Bounds on the barrier to linearity of AsH₂⁻

AsH₂⁻ lies in the yz plane, with z pointing from As along the bisector of its two equal bonds. The geometries, and the symmetries whose lowest states are wanted, are (each labelled in its own group):
∠HAsH | As–H | state | configuration
91° | 1.55 Å | ¹A₁ in C₂v | 8a₁² 4b₂² 9a₁² 4b₁²
160° | 1.56 Å | ¹A₁ in C₂v | 8a₁² 4b₂² 9a₁² 4b₁²
180° | 1.45 Å | ¹Ag in D₂h | 6ag² 3b₂u² 3b₁u² 3b₃u²

At each geometry Ĥ is the Coulomb Hamiltonian of 8 electrons (28 more are frozen) in 6 orbitals: the highest occupied orbitals of restricted Hartree–Fock in aug-cc-pVDZ, and the virtual combinations that complete the STO-3G space by largest overlap. Its rounded integrals define a finite-basis problem, not the continuum one. Bound the energy differences, in mEh, from k Lanczos steps on each Hartree–Fock (HF) determinant. Bounds are rounded outwards. Widths are taken from the printed bounds; other table entries, intermediate steps and diagnostics use unrounded values.

As exceptions, Ritz differences, bounds on differences and percentages based on them come from bounds that are already rounded. The percentage after “at least” is rounded down.

Count each spectrum from its own HF energy (−2235.320 Eh at 91°), so that the first Lanczos element is a₁ = 0. Later diagonal elements are a_k, and off-diagonal ones b_k. β is the second level rounded down, proved by an untimed Cholesky factorization of the whole matrix with its lowest state lifted. Percentages are the largest uncertified weights of excitations.
∠HAsH | HF energy | states | second level | β | largest part of b₁² | b₁ | a₂ | b₂
91° | 0 | 37 | 50% 9a₁ → 10a₁ | 465 | 23% 4b₂ 9a₁ → 5b₂ 10a₁ | 188.50 | 1193.15 | 353.56
160° | 99.55573 | 37 | 93% 9a₁ → 10a₁ | 150 | 20% 4b₂² → 10a₁² | 197.14 | 1094.54 | 435.94
180° | 127.09438 | 25 | 48% 3b₁u² → 7ag² | 370 | 34% 3b₂u² → 7ag² | 188.58 | 1258.95 | 468.68

The lowest Ritz value U is an upper bound, and Temple's U − σ²/(β − U) a lower one. Lehmann's, the best from the same moments, is the lowest level after adding the diagonal element that makes β an eigenvalue. Take k = 2. At 91°, U = 1193.15/2 − √(1193.15²/4 + 188.50²) ≈ −29.07, with the residual σ = 353.56×29.07/√(188.50² + 29.07²) = 53.89, so Temple gives −29.07 − 53.89²/494.07 ≈ −35.0. Lehmann's extra element is 465 + 353.56²/(1193.15 − 465 + 188.50²/465) = 620.4, which gives −34.3. At 180°, U = 1258.95/2 − √(1258.95²/4 + 188.58²) ≈ −27.64, with the residual σ = 468.68×27.64/√(188.58² + 27.64²) = 67.97, so Temple gives −27.64 − 67.97²/397.64 ≈ −39.3. Lehmann's extra element is 370 + 468.68²/(1258.95 − 370 + 188.58²/370) = 593.0, which gives −37.6.

To enclose the difference between 180° and 91° (uncertified, 126.5), start from that of the HF energies, add a bound on the first one's correlation energy, and subtract the opposite bound on the second's. The correlation energies shown use Lehmann's bound:
k | ms | correlation, 91° | correlation, 180° | Ritz difference (no bound) | Temple | Lehmann | width/difference
1 | 0.3 | [−76.5, 0] | [−96.2, 0] | 127.1 | [30.8, 203.6] | [30.8, 203.6] | 1.4
2 | 0.5 | [−34.3, −29.0] | [−37.6, −27.6] | 128.5 | [116.7, 134.5] | [118.4, 133.8] | 0.12
3 | 0.6 | [−31.33, −30.76] | [−32.8, −30.6] | 127.25 | [124.15, 127.93] | [125.05, 127.83] | 0.022
4 | 0.8 | [−31.028, −30.956] | [−31.78, −31.39] | 126.66 | [126.120, 126.751] | [126.270, 126.733] | 0.0037
6 | 1 | [−31.003, −31.000] | [−31.602, −31.587] | 126.51 | [126.484, 126.513] | [126.492, 126.511] | 0.00015

Against the uncertified −31.0020 and −31.597, the printed upper bounds at k = 4 are off by 0.046 and 0.207, which cancel to 0.161 in their difference. In the enclosure they add, along with Lehmann's 0.026 and 0.183, to 0.462 before its own rounding. The first row to prove that 180° lies above 91° is k = 1. Correlation within this space lowers the difference by at least 0.45%.

∠HAsH | largest weights (uncertified) | correlation, k = 6 | above 91° | kJ/mol | CCSD(T), kJ/mol
91° | 97% RHF | [−31.003, −31.000] | 0 | 0 | 0
160° | 96% RHF and 1.0% 4b₂ 9a₁ → 10a₁ 5b₂ | [−39.527, −39.458] | [91.028, 91.101] | [238.99, 239.19] | 233.2
180° | 97% RHF and 1.7% 3b₂u² → 7ag² | [−31.602, −31.587] | [126.492, 126.511] | [332.10, 332.16] | 295.5

No other symmetry of the same spin in this space falls below these bounds. So in this model any path from 91° through the 180° geometry climbs at least 332.10 kJ/mol; other paths are not bounded. The last column, uncertified, correlates the valence electrons in all of aug-cc-pVDZ. It puts 180° 11% below the middle of its interval, an effect of the small space that the bounds do not cover.